Rydberg blockade on a king's graph with vacancies (12 atoms), at detuning Δ = 0.5

12 atoms sit on a square grid of spacing 1 (dots are empty):
  1  2  3  4
  .  5  .  6
  7  8  9 10
  . 11  . 12
A radius of 1.6 blockades 21 pairs: 1–2, 1–5, 2–3, 2–5, 3–4, 3–5, 3–6, 4–6, 5–7, 5–8, 5–9, 6–9, 6–10, 7–8, 7–11, 8–9, 8–11, 9–10, 9–11, 9–12, 10–12. No such pair may be doubly excited. In units of half the Rabi frequency, H = −Σ σˣᵢ − Δk on the allowed configurations, where k counts excited atoms and Δ = 0.5. Bound the lowest energy E₀.

Bounds, including those on Hψ/ψ, ⟨k⟩ and the cliques' levels, are rounded outwards (lower ones down, upper ones up). Widths come from the printed bounds.

Keeping the blockade only inside the cliques {1,2,5}, {3,4,6}, {7,8,11}, {9,10,12} enlarges the space, which can only lower the energy. Each clique is then a superatom whose drive grows as √size, with lowest level −(0.5 + √(0.25 + 4×3))/2 = −2, so E₀ ≥ −4×2 = −8.

Off-diagonal elements are ≤ 0, so E₀ ≥ min Hψ/ψ for any ψ > 0 (Barta). The N(k) configurations with k excitations leave at most F(k) atoms free to be excited. Take ψ = 0.67ᵏ. Then Hψ/ψ (last column) is lowest for an excited set that leaves the most free:
k | N | such a set | its free atoms | F | −k/0.67 − 0.5k − 0.67F ≥
0 | 1 | {} | {1…12} | 12 | −8.04
1 | 12 | {1} | {3,4,6…12} | 9 | −8.03
2 | 45 | {1,3} | {7…12} | 6 | −8.01
3 | 64 | {1,3,7} | {9,10,12} | 3 | −7.99
4 | 30 | {1,3,7,9} | {} | 0 | −7.98
So this ψ gives E₀ ≥ −8.04. From above, ψ = 0.7ᵏ weights the rows by N×0.49ᵏ ≈ 1, 5.88, 10.8, 7.53, 1.73. The unrounded weights give ⟨k⟩ ≥ 2.115, so E₀ ≤ −(0.5 + 2/0.7)⟨k⟩ ≤ −7.10.

Now let ψ be any function of k. Barta gives E₀ ≥ −8.01 if every ratio r(k) = ψ(k+1)/ψ(k) has F(k)r(k) ≤ 8.01 − 0.5k − k/r(k−1). Rounding each down:
  r(0) = 8.01/12 → 0.667
  r(1) = (8.01 − 0.5 − 1/0.667)/9 → 0.667
  r(2) = (8.01 − 1 − 2/0.667)/6 → 0.668
  r(3) = (8.01 − 1.5 − 3/0.668)/3 → 0.672
and finally 8.01 − 2 − 4/0.672 ≈ 0.058 ≥ 0. This is a tridiagonal eigenproblem with squared off-diagonals (k+1)F(k) = 12, 18, 18, 12. Rayleigh's upper bound replaces F(k) by its mean (k+1)N(k+1)/N(k), giving 12, 2²×45/12 ≈ 15.0, 3²×64/45 ≈ 12.8, 4²×30/64 ≈ 7.50.

Barta's and Rayleigh's bounds, each optimized separately, with parameters counted after symmetry and widths relative to the 5.3069 that driving provably gains below −2:
  ψ(k), from the two tridiagonal eigenvalues (4 parameters): [−8.0001, −7.1200], 17%
  a factor per excited atom (7 parameters): [−8.0001, −7.2796], 14%
  × a function of k (10 parameters): [−7.7497, −7.2827], 8.8%
  × a factor per free atom (14 parameters): [−7.4309, −7.3058], 2.4%
  × pair factors at distance 2 in the blockade graph (25 parameters): [−7.3762, −7.3062], 1.3%
  eigenvector (all 152 configurations): [−7.3070, −7.3069]

Eigenvectors also give E₀ ≥ −6.7789 at Δ = 0.25 and −7.8777 at 0.75. By concavity in Δ, the ground state's ⟨k⟩ lies between 4(7.3069 − 6.7789) = 2.112 and 4(7.8777 − 7.3069) = 2.2832.